The Neumann gap of a polyomino of 22 squares

· · · · · A · · ·
· · B · · C D · ·
· · E · · F G H I
· · J K L M N O ·
· P Q · R · S T ·
U V · · · · · · ·

With ∂ψ/∂n = 0 on the boundary of these 22 unit squares, the continuum −∇² has λ₁ = 0. Bound λ₂. How good are the upper bounds from its area and moments?

Bounds are rounded outwards (lower ones down, upper ones up). Widths and ratios come from the printed bounds.

Let m be the mean of ψ on a square. Over adjacent pairs, Σ(m − m′)² ≤ ∫|∇ψ|², and the variance within the squares is at most ∫|∇ψ|²/π². Adding the variances between and within them gives 1/λ₂ ≤ 1/a + 1/π², where a is the gap of the squares' graph Laplacian.

Dropping DG, GN, HO and ST leaves a tree. Join every pair of squares by its path. By Cauchy–Schwarz, 22/a is at most the largest total length of the paths through one link.

link | smaller side | sizes | each side's summed distances to it | total length
LM | BEJKLPQRUV | 10, 12 | 29, 26 | 10×12 + 12×29 + 10×26 = 728
KL | BEJKPQUV | 8, 14 | 20, 39 | 8×14 + 14×20 + 8×39 = 704
JK | BEJPQUV | 7, 15 | 13, 53 | 7×15 + 15×13 + 7×53 = 671
FM | ACDFGHI | 7, 15 | 11, 47 | 7×15 + 15×11 + 7×47 = 599
JQ | PQUV | 4, 18 | 6, 71 | 4×18 + 18×6 + 4×71 = 464
PQ | PUV | 3, 19 | 3, 89 | 3×19 + 19×3 + 3×89 = 381
MN | NOST | 4, 18 | 4, 57 | 4×18 + 18×4 + 4×57 = 372
FG | GHI | 3, 19 | 3, 67 | 3×19 + 19×3 + 3×67 = 315
CF | ACD | 3, 19 | 2, 68 | 3×19 + 19×2 + 3×68 = 299
PV | UV | 2, 20 | 1, 108 | 2×20 + 20×1 + 2×108 = 276
GH | HI | 2, 20 | 1, 86 | 2×20 + 20×1 + 2×86 = 232
EJ | BE | 2, 20 | 1, 78 | 2×20 + 20×1 + 2×78 = 216
NO | OT | 2, 20 | 1, 76 | 2×20 + 20×1 + 2×76 = 212
UV | U | 1, 21 | 0, 128 | 21 + 128 = 149
HI | I | 1, 21 | 0, 106 | 21 + 106 = 127
BE | B | 1, 21 | 0, 98 | 21 + 98 = 119
OT | T | 1, 21 | 0, 96 | 21 + 96 = 117
AC | A | 1, 21 | 0, 88 | 21 + 88 = 109
CD | D | 1, 21 | 0, 88 | 21 + 88 = 109
NS | S | 1, 21 | 0, 78 | 21 + 78 = 99
LR | R | 1, 21 | 0, 66 | 21 + 66 = 87

So a ≥ 11/364 and λ₂ ≥ 0.0301. The full Laplacian has the diagonal (1, 1, 3, 2, 2, 3, 4, 3, 1, 3, 2, 3, 3, 4, 3, 2, 2, 1, 2, 2, 1, 2). With 0.0505 taken off it, the pivots are 0.950, 0.950, 1.90, 1.42, 0.896, 2.23, 2.40, 2.53, 0.555, 1.83, 1.40, 2.24, 1.85, 2.46, 1.46, 1.95, 0.584, 0.215, 1.01, −1.47, 0.950, 0.00035. Only T's is negative, so a > 0.0505 and λ₂ ≥ 0.0502. From above, try a bilinear ψ with these corner values:

  ·   ·   ·   ·   · −13 −13   ·   ·   ·
  ·   ·  17  17   · −12 −12 −12   ·   ·
  ·   ·  16  16   · −11 −11 −12 −13 −14
  ·   ·  16  13   5  −6 −10 −12 −13 −14
  ·  21  18  14   3  −2 −10 −12 −13   ·
 23  22  20  18   0   1 −12 −12 −13   ·
 23  22  22   ·   ·   ·   ·   ·   ·   ·

Summed from A to V, ∫|∇ψ|² = (6 + 6 + 6 + 4 + 36 + 94 + 16 + 6 + 6 + 88 + 552 + 426 + 256 + 24 + 6 + 52 + 112 + 60 + 16 + 6 + 6 + 16)/6 = 300, ∫ψ² = (5628 + 9804 + 4764 + 4972 + 8388 + 3292 + 4564 + 5628 + 6564 + 8416 + 3030 + 204 + 1888 + 4368 + 5628 + 14788 + 11080 + 30 + 4768 + 5628 + 18228 + 16648)/36 = 12359/3 and ∫ψ = 1. Without its mean, ψ gives λ₂ ≤ 0.0729. On triangles of diameter h, Crouzeix–Raviart elements with Liu's correction, and conforming linear ones, give these lower and upper bounds:

h | edges | lower | upper | width/upper | time
1 | 151 | 0.0562 | 0.0742 | 24% | 10 ms
1/2 | 566 | 0.0607 | 0.0682 | 11% | 20 ms
1/4 | 2188 | 0.0628 | 0.0658 | 4.6% | 40 ms
1/8 | 8600 | 0.0636 | 0.0649 | 2.0% | 0.3 s (also bounding λ₃ to λ₆)

From the picture's lower left corner, the centroid is (105/22, 30/11), the variances of x and y are 7537/1452 and 655/363, and their covariance is 141/121. So 3x + y, less its mean, gives λ₂ ≤ 0.181, which is 2.8 times the table's 0.0649. The disc of equal area (Szegő–Weinberger) gives 1.8412²π/22 ≤ 0.485, or 7.5 times.